A donor in a parabolic dot

The confinement has ω_x = 0.25, ω_y = 0.25 and ω_z = 0.5. In effective atomic units and without spin, H = ½p² + 0.03125x² + 0.03125y² + 0.125z² − 1/r. Enclose E, the lowest level with L_z = m = 1 and even parity under z → −z, in the 3D continuum.

Bounds, including intermediate ones, are rounded outwards (lower ones down, upper ones up), and each ε up to which W ≥ 0 is proved is rounded down. Gaps and percentages come from the printed numbers.

Expanded, H = H₀ − 1/r with H₀ = ½p² + 0.03125ρ² + 0.125z², where ρ² = x² + y². Its transverse frequency is 0.25. Its spectrum in the sector starts at E₀ = 2·0.25 + 0.5·0.5 = 0.75.

Dropping the harmonic terms leaves the Coulomb level n = 2, so E ≥ −1/8. The tangent 0.03125ρ² ≥ 0.1899 − 0.28875/ρ² turns |m| = 1 into 0.65 and n into 1.65, so dropping the well in z, E ≥ 0.0062. Giving 0.24p² to the attraction puts its level n = 2 at −0.125/0.48. Then H₀ − 0.24p² starts at 0.75·√0.52 ≥ 0.5408. Together, E ≥ 0.2803. From above, the trial function r e^(−λr) with nℓ = 2p has ⟨H⟩ = 0.5λ² − 0.5λ + 0.375/λ², and λ = 1.1 gives E ≤ 0.3650.

To prove E ≥ ε, show that H − ε has no negative eigenvalue. For a share t of the kinetic energy, write H − ε = [t(p² + λ²)/2 − 1/r] + W. The bracket is diagonal in the Sturmians, which are Coulomb functions with the common exponent λ and ⟨1/r⟩ = 1. Its entries are tλn − 1, with n = radial nodes + ℓ + 1, so only the first few are negative. If W ≥ 0, then W ≥ WP(PWP)⁻¹PW for any projector P (Aronszajn), and with P on a few Sturmians that leaves a finite matrix. For one function φ, with w = ⟨s, Wφ⟩ on each Sturmian s, the determinant changes sign, so that one negative eigenvalue is lifted, if ⟨φ, Wφ⟩ + Σw²/(tλn − 1) < 0. Sturmians left out of a table have w = 0.

Take t = 0.355, λ = 1.3 and ε = 0.3023. Then H₀ − 0.1775p² starts at 0.75·√0.645 ≥ 0.60233. That is at least ε + tλ²/2 = 0.602275, so W ≥ 0. For the single Sturmian φ with nℓ = 2p,
  Wφ = [1.677/r − 1.1473 + 0.03125ρ² + 0.125z²]φ.
The table has each operator's element between s and φ at λ = 1. By scaling, w is their sum with the weights −1.1473/1.3 ≈ −0.88254, 0.03125/1.3³ ≈ 0.014224 and 0.125/1.3³ ≈ 0.056896, plus 1.677 for s = φ.
s (nℓ) | overlap | ρ² | z² | w | tλn − 1 | w²/(tλn − 1)
2p | 2 | 12 | 3 | 0.2533 | −0.077 | −0.8333
3p | −1 | −18 | −9/2 | 0.3705 | 0.3845 | 0.3570
4p | 0 | 18√10/5 | 9√10/10 | 0.3239 | 0.846 | 0.1240
4f | 0 | −8√15/5 | 8√15/5 | 0.2644 | 0.846 | 0.08263
5p | 0 | −6√5/5 | −3√5/10 | −0.07633 | 1.3075 | 0.004456
5f | 0 | 2√30/5 | −2√30/5 | −0.09349 | 1.3075 | 0.006685
The last column and ⟨φ, Wφ⟩ = 0.2533 add up to −0.0052 < 0. That lifts the bracket's only negative entry, so E ≥ 0.3023.

Now P takes all Sturmians with n ≤ N. The upper bound is Rayleigh–Ritz's in the same shells, with its own λ, and both are checked in interval arithmetic.
N | functions | λ | t | lower | upper | gap/binding | seconds, given λ
2 | 1 | 1.3 | 0.355 | 0.3023 | 0.365 | 0.14 | 0.009
3 | 2 | 1.7 | 0.242 | 0.3032 | 0.334 | 0.069 | 0.01
4 | 4 | 1.4 | 0.3195 | 0.30557 | 0.3119 | 0.014 | 0.01
6 | 9 | 1.4 | 0.3193 | 0.305846 | 0.30644 | 0.0013 | 0.01
8 | 16 | 2 | 0.1854 | 0.305880 | 0.305957 | 1.7e-4 | 0.02
11 | 30 | 2.5 | 0.1264 | 0.3059239 | 0.30592666 | 6.2e-6 | 0.02
15 | 56 | 2.5 | 0.12 | 0.3059262709 | 0.3059262799 | 2.0e-8 | 0.01
The binding energy obeys 0.4440737201 ≤ E₀ − E ≤ 0.4440737291, and relative gaps use its lower end. The earlier lower bounds fall short of the best upper one by 97.0% (free atom), 67% (tangent), 5.8% (shared kinetic energy) and 0.82% (one-function projection).

Keeping only the lowest angular momenta, at N = 8 and the same λ, with t searched afresh:
max ℓ | its weight in ψ at N = 15 (uncertified) | lower | upper
1 | 0.9798 | 0.3045 | 0.327
3 | 0.0197 | 0.305872 | 0.30681
5 | 4.8e-4 | 0.305878 | 0.305984

At N = 8 and λ = 2, a small t leaves more Sturmians with tλn < 1, and a large t makes W ≥ 0 fail sooner:
t | 1/(tλ) | W ≥ 0 is proved up to ε = | lower
0.02 | 25.0 | 0.7024 | none found
0.05 | 10.0 | 0.6310 | none found
0.1 | 5.00 | 0.5115 | 0.30531
0.1854 | 2.70 | 0.3061 | 0.305880
0.37 | 1.35 | −0.1448 | −0.145

The best Ritz function's moments (uncertified), with the first trial's in brackets, are ⟨1/r⟩ ≈ 0.496 (0.550), ⟨ρ²⟩ ≈ 5.45 (4.96) and ⟨z²⟩ ≈ 0.854 (1.24).

Other levels, bounded the same way:
sector | level | lower | upper | level − E ≥ | ≤
m = 0, even in z | 1 | −0.36491 | −0.36486 | −0.67084 | −0.67078
m = 0, odd in z | 1 | 0.49702 | 0.49704 | 0.19109 | 0.19112
m = 1, odd in z | 1 | 0.88792 | 0.88794 | 0.58199 | 0.58202

Varying a factor on the confining frequencies:
factor | E₀ | binding at least | at most
0.3 | 0.225 | 0.26945 | 0.26946
0.7 | 0.525 | 0.38023 | 0.38024
1 | 0.75 | 0.44407 | 0.44408
1.4 | 1.05 | 0.51613 | 0.51615